The magnetization curve of the spin-½ Heisenberg J₁–J₄ chain

Each site n ∈ ℤ has a spin Sₙ of length ½ (ħ = 1), and

H = H₀ − h Sᶻ_total, with H₀ = Σₙ [Sₙ·Sₙ₊₁ + 0.25 Sₙ·Sₙ₊₄].

Bound M, the ground state's Sᶻ per site, for h ≥ 0.

Bounds on energies, M and h are rounded outwards (lower ones down, upper ones up). Widths come from the printed bounds.

Let e(h) be the ground-state energy per site. At h = 1.4, the translates of

K = 0.14 S₁·S₂ + 0.24 S₂·S₃ + 0.24 S₃·S₄ + 0.24 S₄·S₅ + 0.14 S₅·S₆ + 0.125 S₁·S₅ + 0.125 S₂·S₆ − 0.12 Sᶻ₁ − 0.29 Sᶻ₂ − 0.29 Sᶻ₃ − 0.29 Sᶻ₄ − 0.29 Sᶻ₅ − 0.12 Sᶻ₆

add up to H. The lowest sectors of K begin at −0.569 for total Sᶻ = 0 (20 states), −0.585 for 1 (15), −0.535 for 2 (6) and −0.3875 for 3 (1). So e(1.4) ≥ −0.585.

Below, L ≤ e comes in the same way from clusters of up to eleven spins, with optimized weights. These are separate certificates, which are not printed, and L(1.4) = −0.5569 improves on the bound from K. A matrix-product state with ⟨H₀⟩ ≤ ε and magnetization m (both rounded safely) gives e ≤ U = ε − hm, rounded up. Reversing all spins shows that M ≥ 0 for h > 0. A ground state at h is a trial state at h′, so (h′ − h)M ≤ U(h) − L(h′), and the best h′ on each side gives the last column. A cluster certificate proves M = 0.5 for h > 2.262.

h | ε | m | U | L | proved M
0 | −0.4271 | 0 | −0.4271 | −0.43221 | within ±0.042
0.2 | −0.4218 | 0.0365 | −0.4291 | −0.4354 | 0 to 0.082
0.4 | −0.4126 | 0.0681 | −0.4398 | −0.4455 | 0.022 to 0.104
0.6 | −0.4029 | 0.0878 | −0.4555 | −0.4621 | 0.050 to 0.119
0.8 | −0.3917 | 0.1038 | −0.4747 | −0.4813 | 0.073 to 0.135
1 | −0.3777 | 0.1193 | −0.497 | −0.5031 | 0.087 to 0.150
1.2 | −0.3579 | 0.1373 | −0.5226 | −0.5284 | 0.103 to 0.172
1.4 | −0.3193 | 0.1666 | −0.5525 | −0.5569 | 0.123 to 0.216
1.6 | −0.2407 | 0.2184 | −0.5901 | −0.5957 | 0.16 to 0.30
1.8 | −0.1155 | 0.2919 | −0.6409 | −0.6483 | 0.22 to 0.37
2 | 0.0315 | 0.3699 | −0.7083 | −0.7133 | 0.30 to 0.43
2.2 | 0.1921 | 0.4462 | −0.7895 | −0.7931 | 0.38 to 0.49
2.4 | 0.3125 | 0.5 | −0.8875 | −0.8875 | 0.5

The trial magnetization rises at every step of this grid until it saturates.

At h = 1.2, the rows 0.8 and 1.4 give (−0.4813 + 0.5226)/0.4 ≤ M ≤ (−0.5226 + 0.5569)/0.2. That interval depends on the cluster as follows. The row S₁…S₆ beats the −0.585 of K on the same cluster, because K has simple weights in place of the optimal ones.

cluster | L(0.8) | L(1.4) | M(1.2) | width, as a part of saturation | time
S₁…S₅ | −0.548 | −0.608 | 0 to 0.43 | 86% | 0.05 s
S₁…S₆ | −0.511 | −0.583 | 0.02 to 0.31 | 58% | 0.07 s
S₁…S₇ | −0.495 | −0.57 | 0.06 to 0.24 | 36% | 0.1 s
S₁…S₈ | −0.488 | −0.564 | 0.08 to 0.21 | 26% | 0.6 s
S₁…S₉ | −0.485 | −0.5607 | 0.094 to 0.191 | 19% | 1 s
S₁…S₁₀ | −0.4833 | −0.5583 | 0.098 to 0.179 | 16% | 2 s
up to 11 spins | −0.4813 | −0.5569 | 0.103 to 0.172 | 14% | 3 s

The rounded table can't prove an exactly flat plateau, but it limits how wide one can be. A state of magnetization M has ⟨H₀⟩ ≥ L + hM for every row of the first table. To be a ground state it must lie at or below every trial energy, which is possible only between the fields listed here for chosen values of M.

M | ⟨H₀⟩ ≥ | lowest h | highest h
0 | −0.43221 | 0 | (−0.4218 + 0.43221)/0.0365 ≤ 0.29
1/6 | −0.32357 | (−0.32357 + 0.3579)/(1/6 − 0.1373) ≥ 1.16 | (−0.2407 + 0.32357)/(0.2184 − 1/6) ≤ 1.61
1/4 | −0.1957 | (−0.1957 + 0.3193)/(0.25 − 0.1666) ≥ 1.48 | (0.0315 + 0.1957)/(0.3699 − 0.25) ≤ 1.90